Proving the ground-state spin of a bow tie as a hopping varies

The five sites have one orbital each, and the six bonds are 1–2–3, 4–5, 1–3, 1–4 and 1–5. The Hamiltonian is H = −t Σ hᵢⱼ + U Σ nᵢ↑nᵢ↓, where hᵢⱼ = Σσ (c†ᵢσ cⱼσ + h.c.) hops along a bond. Here t = 1 and U = 12, so energies are in units of t.

Let H(λ) be this Hamiltonian with the hopping on 2–3 and 4–5 multiplied by λ. E(S) is the finite model's lowest energy with six electrons and total spin S. Which spin is lowest at each point of 1.2 ≤ λ ≤ 2.4?

Lower bounds are rounded down, intervals where the spin is proved are rounded inwards, and those that contain a crossing outwards. Percentages come from the printed intervals.

Values on a grid prove nothing in between, but each E is a minimum of functions linear in λ, and so is concave. It therefore lies above the chord through any two lower bounds, between their points, and below the straight line ⟨H(λ)⟩ of any one trial state, whose slope is that state's hopping energy on the scaled bonds per unit λ. The lower bounds below come from verified Cholesky factorizations (the numbers of multiplets are 50 for S = 0 and 45 for S = 1; 0.1 s in all), and the lines from the lowest state at each point, rounded upwards.

λ | E(0) ≥ | line above E(0) | E(1) ≥ | line above E(1) | other spins ≥
1.2 | 8.8503 | 9.7383 − 0.7399λ | 8.9567 | 9.835 − 0.7318λ | 9.3119
1.5 | 8.6238 | 9.7786 − 0.7697λ | 8.7323 | 9.8784 − 0.764λ | 9.1139
1.645 | 8.5112 | 9.7999 − 0.7833λ | 8.5145 | 11.2018 − 1.6335λ | 9.0149
1.7 | 8.4680 | 9.8083 − 0.7883λ | 8.4236 | 11.2665 − 1.6722λ | 8.9768
2.4 | 7.6155 | 12.984 − 2.2368λ | 7.1087 | 12.0405 − 2.0548λ | 8.4676

The lines above E(1) from λ = 1.7 and 2.4 meet at λ ≈ 2.023, at a height of 7.8836. The nearest rival chord, under E(0), is at 8.0746 there and clears both ends too, so S = 1 on that whole interval. Between λ = 1.645 and 1.7, the chord under E(1) minus the line 9.7999 − 0.7833λ above E(0) goes from 0.0031285 to −0.04469, which gives S = 0 from 1.645 up to 1.64859. Between λ = 1.7 and 1.645, the chord under E(0) minus the line 11.2665 − 1.6722λ above E(1) goes from 0.04424 to −0.004531, which gives S = 1 from 1.7 down to 1.651. The points were chosen one at a time, each near the middle of a long stretch that was still open. Using every interval's chords and the lines from its two ends, they decide this much:

point added | proved | share of the range left open
1.2 and 2.4 | S = 0 on (1.2, 1.33); S = 1 on (1.91, 2.4) | 48%
1.5 | S = 0 on (1.2, 1.6); S = 1 on (1.86, 2.4) | 22%
1.7 | S = 0 on (1.2, 1.64); S = 1 on (1.651, 2.4) | 0.92%
1.645 | S = 0 on (1.2, 1.64859); S = 1 on (1.64912, 2.4) | 0.044%

The singlet and the triplet cross somewhere in 1.64859 ≤ λ ≤ 1.64912. At λ = 1.645 their lines' slopes are −0.7833 and −1.6335, so raising λ favours the triplet.